An organic radical with 9 nuclei, in a field

An electron spin 1/2 has H = 100 Sᶻ + Σ A S·I (model values, MHz) with 3 × ²H (I = 1, A = 10), 2 × ¹⁹F (I = 1/2, A = 6), 2 × ¹⁹F (I = 1/2, A = −12) and 2 × ¹⁴N (I = 1, A = −24). Bound the lowest energy E at M = Sᶻ + Σ Iᶻ = −7/2, 1/2 and 7/2.

Bounds are rounded outwards (lower ones down, upper ones up), and the pieces' minima and the coefficients in Hψ/ψ are rounded down. Gains and percentages come from the printed bounds.

A star of bonds has no sign problem, so by Perron–Frobenius each group's total spin K is maximal in the lowest state, K = (3, 1, 1, 2). Give each a piece A S·K + βSᶻ − μm, with m = Sᶻ + Kᶻ. These sum to H − μM if Σβ = 100 + 3μ, and then E ≥ μM + the sum of their minima. Their lower Breit–Rabi levels are −A/4 − μm − ½√(A²(K+½)² + 2Aβm + β²), or AK/2 ± β/2 − μm in the stretched states m = ±(K+½). With μ = 0, β = (70, 30, 0, 0) gives E ≥ −51.554 − 18.537 − 6.000 − 24.000 = −100.091 at every M.

Barta's bound is E ≥ min Hψ/ψ for any ψ > 0, with the off-diagonal elements made negative. View a group as 2K qubits with n up, and take ψ = Π zⁿ. To the diagonal energy, flip-flops add −Σ|A|z(2K − n)/2 with the electron up, and −Σ|A|n/(2z) with it down.

M = −7/2. The basis state Sᶻ = −1/2, Kᶻ = (1, −1, −1, −2) gives E ≤ −(100 + 10×1 − 6×1 + 12×1 + 24×2)/2 = −82. With μ = −4.7 the minima are:
  A = 10, β = 102, at m = 1/2: −2.5 + 2.35 − ½√(35² + 1020 + 102²) ≥ −56.384
  A = 6, β = 12, at m = −3/2 (stretched): 3 − 6 − 7.05 ≥ −10.050
  A = −12, β = −10, at m = −1/2: 3 − 2.35 − ½√(18² − 120 + 10²) ≥ −8.068
  A = −24, β = −18.1, at m = −5/2 (stretched): −24 + 9.05 − 11.75 ≥ −26.700
So E ≥ −56.384 − 10.050 − 8.068 − 26.700 + 16.45 = −84.752. With z = (3.19, 0.841, 0.477, 0.646), Hψ/ψ is at least:
  electron up, Σn = 3: −75.478 + 20.95n₁ + 5.523n₂ − 3.138n₃ − 4.248n₄, least at (0, 0, 0, 3): −88.222
  electron down, Σn = 4: −62 − 6.568n₁ − 6.568n₂ − 6.579n₃ − 6.576n₄, least at (0, 0, 2, 2): −88.31
So E ≥ −88.31 by Barta. Diagonalizing 45 states certifies [−84.6757, −84.6756], with ⟨Kᶻ⟩ ≈ (0.82, −0.91, −0.99, −1.95).

M = 1/2. The basis state Sᶻ = −1/2, Kᶻ = (3, 1, −1, −2) gives E ≤ −(100 + 10×3 + 6×1 + 12×1 + 24×2)/2 = −98. With μ = −2.9 the minima are:
  A = 10, β = 77.8, at m = 5/2: −2.5 + 7.25 − ½√(35² + 3890 + 77.8²) ≥ −48.090
  A = 6, β = 32.5, at m = 1/2: −1.5 + 1.45 − ½√(9² + 195 + 32.5²) ≥ −18.300
  A = −12, β = −6.8, at m = −3/2 (stretched): −6 + 3.4 − 4.35 ≥ −6.950
  A = −24, β = −12.2, at m = −5/2 (stretched): −24 + 6.1 − 7.25 ≥ −25.150
So E ≥ −48.090 − 18.300 − 6.950 − 25.150 − 1.45 = −99.94. With z = (3.3, 4.7, 1, 1), Hψ/ψ is at least:
  electron up, Σn = 7: −125.2 + 21.5n₁ + 17.1n₂, least at (0, 1, 2, 4): −108.1
  electron down, Σn = 8: −62 − 6.516n₁ − 3.639n₂, least at (6, 2, 0, 0): −108.374
So E ≥ −108.374 by Barta. Diagonalizing 84 states certifies [−99.13036, −99.13035], with ⟨Kᶻ⟩ ≈ (2.97, 1.00, −0.99, −1.98).

M = 7/2. The basis state Sᶻ = −1/2, Kᶻ = (3, 1, 1, −1) gives E ≤ −(100 + 10×3 + 6×1 − 12×1 + 24×1)/2 = −74. With μ = 7 the minima are:
  A = 10, β = 17, at m = 5/2: −2.5 − 17.5 − ½√(35² + 850 + 17²) ≥ −44.311
  A = 6, β = 12, at m = 1/2: −1.5 − 3.5 − ½√(9² + 72 + 12²) ≥ −13.617
  A = −12, β = 35, at m = 1/2: 3 − 3.5 − ½√(18² − 420 + 35²) ≥ −17.301
  A = −24, β = 57, at m = −3/2: 6 + 10.5 − ½√(60² + 4104 + 57²) ≥ −35.829
So E ≥ −44.311 − 13.617 − 17.301 − 35.829 + 24.5 = −86.558. With z = (5.19, 9.31, 6.16, 3.58), Hψ/ψ is at least:
  electron up, Σn = 10: −395.32 + 30.95n₁ + 30.93n₂ + 30.96n₃ + 30.96n₄, least at (6, 2, 2, 0): −85.84
  electron down, Σn = 11: −62 − 5.964n₁ − 3.323n₂ + 5.025n₃ + 8.648n₄, least at (6, 2, 2, 1): −85.732
So E ≥ −85.84 by Barta. Diagonalizing 45 states certifies [−80.197, −80.196], with ⟨Kᶻ⟩ ≈ (2.95, 0.99, 0.85, −0.84).

Each bound's distance from the upper end of E's enclosure, relative to that end's gain below the basis state. The last two bounds optimize a log ψ that is quadratic in the n's:
M | gain | pieces | Barta | quadratic, lower | quadratic, upper
−7/2 | 2.6756 | 2.9% | 136% | −84.6770 (0.052%) | −84.6755 (<0.01%)
1/2 | 1.13035 | 72% | 818% | −99.1315 (0.10%) | −99.13021 (0.012%)
7/2 | 6.196 | 103% | 91% | −81.12 (15%) | −80.178 (0.29%)